Bounds on the lowest ²Σ⁺ and ⁴Σ⁺ levels of BLiH⁶⁺ (line, R = 1.5 bohr)

Three electrons move in the continuum around fixed nuclei: B, H and Li lie on a line in that order, with spacing R, where R = 1.5. In atomic units Ĥ = h₁ + h₂ + h₃ + 1/r₁₂ + 1/r₁₃ + 1/r₂₃, with h = −∇²/2 − 5/r_B − 1/r_H − 3/r_Li. Energies omit the nuclear repulsion, 3/1.5 + 5/1.5 + 15/3 ≈ 10.333. The point group is C∞v, of whose rotations about the z axis only multiples of 45° are used to sort the states. In each of the sectors ²Σ⁺ (totally symmetric) and ⁴Σ⁺, the levels are E₀ ≤ E₁ ≤ …, with each multiplet counted once. Enclose E₀.

Bounds are rounded outwards (lower ones and ρ down, upper ones up). Percentage gaps come from the printed numbers.

The simplest bound unites the centres. With the hydrogen-like g_A = −∇²/2 − 9/r_A, h = (5/9)g_B + (1/9)g_H + (1/3)g_Li, so dropping the repulsion and filling each g's shells gives at least −91.125 for doublets (1s² 2s) and −60.75 for quartets (1s 2s 2p). The states of h below −2.04 are counted by the eigenvalues above 1 of its Birman–Schwinger kernel. Expanding that in 1950 Sturmians, with a bound on the rest, shows that eigenvalue number 25 is at most 0.97, so there are only 24: 10×σ + 5×π + 2×δ. Gaussian orbitals |i⟩ approximate those, and 5×σ + π more allow for correlation. Bounds on their residuals prove h ≥ Σ eᵢ|i⟩⟨i| − 2.04(1 − P), where P projects on all 31. These are the main ones used below, with their radius about the centre of charge, their mean inverse distance from each kind of centre (which shows where they sit) and their e:

orbital | √⟨r²⟩ | ⟨1/r_B⟩ | ⟨1/r_H⟩ | ⟨1/r_Li⟩ | e
1σ | 1.21 | 5.00 | 0.67 | 0.33 | −14.175
2σ | 1.85 | 0.35 | 0.72 | 2.92 | −6.875
3σ | 0.990 | 1.05 | 1.35 | 0.58 | −5.564
1π | 1.48 | 1.25 | 0.65 | 0.35 | −4.749
4σ | 2.0 | 1.30 | 0.48 | 0.28 | −4.436
5σ | 1.4 | 0.88 | 1.14 | 0.80 | −3.978
1δ | 2.0 | 0.59 | 0.54 | 0.36 | −2.826

Without repulsion a configuration has its bare energy, the sum of its e. Bazley's projection restores part of the repulsion: by Cauchy–Schwarz, 1/r₁₂ is at least the operator that is (Q r₁₂ Q)⁻¹ on a set Q of orbital pairs and 0 elsewhere. One use of it is to split Ĥ into pairs, as half the sum of hᵢ + hⱼ + 2/rᵢⱼ. Each term is then above −20.365 (³Σ⁺) as a triplet and −23.167 (¹Σ⁺) as a singlet. That gives (3/4)(−20.365 − 23.167) ≥ −32.649 for doublets, which have on average 3/2 pairs of each kind, and (3/2)(−20.365) ≥ −30.548 for quartets, whose three pairs are all triplets. With the three projected repulsions kept together, a state with an electron outside P is only known to lie above the other two electrons' bound plus that electron's −2.04. That is a ceiling on the bounds, at −25.676 − 2.04 = −27.716 for doublets and −20.706 − 2.04 = −22.746 for quartets. With all pairs in Q, the sectors with the lowest bounds are:

sector | lowest configuration | bare | configurations | E₀ ≥
²Σ⁺ | (1σ)² 2σ | −14.175 − 14.175 − 6.875 = −35.225 | 1792 | −31.866
²Π | (1σ)² 1π | −14.175 − 14.175 − 4.749 = −33.099 | 1974 | −28.582
²Δ | (1σ)² 1δ | −14.175 − 14.175 − 2.826 = −31.176 | 1144 | ceiling
⁴Σ⁺ | 1σ 2σ 3σ | −14.175 − 6.875 − 5.564 = −26.614 | 725 | −24.900
⁴Π | 1σ 2σ 1π | −14.175 − 6.875 − 4.749 = −25.799 | 924 | −24.073
⁴Δ | 1σ 2σ 1δ | −14.175 − 6.875 − 2.826 = −23.876 | 509 | ceiling
⁴Σ⁻ | 1σ (1π)² | −14.175 − 4.749 − 4.749 = −23.673 | 390 | ceiling

The next bare energies in ²Σ⁺ are (1σ)² 3σ at −33.914, (1σ)² 4σ at −32.786 and (1σ)² 5σ at −32.328. The next bare energies in ⁴Σ⁺ are 1σ 2σ 4σ at −25.486, 1σ 2σ 5σ at −25.028 and 1σ 3σ 4σ at −24.175. With Q limited to pairs of the lowest orbitals (36 s in all), the ceiling and the first two levels' bounds are:

orbitals | ²Σ⁺ ceiling | E₀ ≥ | E₁ ≥ | ⁴Σ⁺ ceiling | E₀ ≥ | E₁ ≥
2 | −28.105 | −32.266 | −31.630 | −22.753 | −26.278 | −25.150
3 | −28.085 | −32.242 | −30.482 | −22.750 | −25.147 | −25.051
5 | −28.080 | −32.238 | −30.477 | −22.750 | −25.147 | −25.051
7 | −28.025 | −32.180 | −30.002 | −22.749 | −24.958 | −23.981
12 | −28.022 | −32.176 | −29.992 | −22.748 | −24.954 | −23.976
18 | −28.009 | −32.161 | −29.972 | −22.748 | −24.947 | −23.950
24 | −28.000 | −32.152 | −29.959 | −22.748 | −24.935 | −23.948
28 | −27.933 | −32.084 | −29.884 | −22.747 | −24.926 | −23.938
31 | −27.716 | −31.866 | −29.647 | −22.746 | −24.900 | −23.889

For a normalized ψ of K symmetrized correlated Gaussians, λ = ⟨Ĥ⟩ is an upper bound and r = (Ĥ − λ)ψ is the residual. If λ < ρ ≤ E₁, then (Ĥ − E₀)(Ĥ − ρ) ≥ 0, which gives Temple's E₀ ≥ λ − ‖r‖²/(ρ − λ). Even with half its kinetic energy, h is certified to stay above −32. So with T the electrons' kinetic energy and any s > 0, Ĥ + c ≥ (T + s)/2 for c = 96 + s/2. Dividing the product by Ĥ + c discounts the residual's short wavelengths, and gives the weighted bound E₀ ≥ λ − μ(ρ + c)/(ρ − λ) for a certified μ ≥ 2⟨r|(T + s)⁻¹|r⟩. Both norms are rounded up far enough to cover the rounding of λ.

²Σ⁺ has ρ = −29.647, s = 20 and c = 106:

K | λ | ‖r‖² | μ | Temple's bound | weighted bound | seconds
4 | −31.148 | 231 | 0.645 | −185.1 | −63.958 | 0.09
8 | −31.442 | 171 | 0.218 | −126.8 | −40.715 | 0.2
16 | −31.529 | 88.9 | 0.0517 | −78.8 | −33.627 | 0.5
32 | −31.552 | 46.3 | 0.0110 | −55.9 | −31.993 | 1.4
64 | −31.5567 | 22.5 | 0.00185 | −43.4 | −31.6307 | 4.7
128 | −31.5574 | 9.61 | 0.000260 | −36.59 | −31.5678 | 20
256 | −31.55755 | 5.92 | 4.32×10⁻⁵ | −34.66 | −31.55928 | 89

In the last row ρ − λ = 1.91055, so the weighted bound subtracts 4.32×10⁻⁵·76.353/1.91055 ≤ 0.00173.

⁴Σ⁺ has ρ = −23.889, s = 20 and c = 106:

K | λ | ‖r‖² | μ | Temple's bound | weighted bound | seconds
4 | −24.473 | 155 | 0.480 | −289.9 | −91.962 | 0.2
8 | −24.696 | 106 | 0.172 | −156.1 | −42.197 | 0.3
16 | −24.806 | 77.1 | 0.0892 | −108.9 | −32.794 | 0.9
32 | −24.852 | 49.3 | 0.0336 | −76.1 | −27.717 | 2.5
64 | −24.868 | 28.4 | 0.00963 | −53.9 | −25.676 | 7.7
128 | −24.872 | 13.6 | 0.00209 | −38.8 | −25.047 | 27
256 | −24.8735 | 7.79 | 0.000388 | −32.79 | −24.9059 | 81

In the last row ρ − λ = 0.9845, so the weighted bound subtracts 0.000388·82.111/0.9845 ≤ 0.0324.

Here are the lower bounds together. In brackets is each one's gap to the best upper bound, relative to the ionization energy (the ion's ground energy, from a separate trial function, less this level's upper bound: −25.371 + 31.557 = 6.186 for ²Σ⁺) and the mean electron repulsion (1.695 for ⁴Σ⁺).

method | ²Σ⁺ | ⁴Σ⁺
united centres | −91.125 (963%) | −60.75 (2117%)
bare | −35.225 (59%) | −26.614 (103%)
pairs | −32.649 (18%) | −30.548 (335%)
Bazley, 31 orbitals | −31.866 (5.0%) | −24.900 (1.6%)
Temple | −34.66 (50%) | −32.79 (467%)
weighted | −31.55928 (0.028%) | −24.9059 (1.9%)
E₀ ∈ | [−31.55928, −31.55755] | [−24.900, −24.8735]

⁴Σ⁺ − ²Σ⁺ is in [6.65755, 6.68578], and the first row whose bound on ⁴Σ⁺ proves that order is "bare". Adding at least 10.333 for the centres puts ²Σ⁺ above −21.227, at least 5.245 above separated ground-state B³⁺ + Li²⁺ + H⁺ (at most −(5 − 5/16)² − 9/2 ≤ −26.472, by a screened 1s² trial function). Adding at least 10.333 for the centres puts ⁴Σ⁺ above −14.567, at least 2.933 above separated ground-state B⁴⁺ + Li²⁺ + H (−25/2 − 9/2 − 1/2 = −17.5). The lowest doublet is ²Σ⁺, as the same methods give ²Π ≥ −28.582 and at least −27.716 in every other sector. The lowest quartet is ⁴Σ⁺, as the same methods give ⁴Π ≥ −24.073 and at least −22.746 in every other sector. The last trial functions have these means, which are not bounds (Σ runs over the electrons or their pairs, and equivalent centres are averaged):

state | kinetic energy | r₁₂ | Σ1/rᵢⱼ | Σ1/r_B | Σ1/r_H | Σ1/r_Li
²Σ⁺ | 26.443 | 2.16 | 3.495 | 9.711 | 2.037 | 3.634
⁴Σ⁺ | 19.129 | 2.18 | 1.695 | 6.267 | 2.744 | 3.872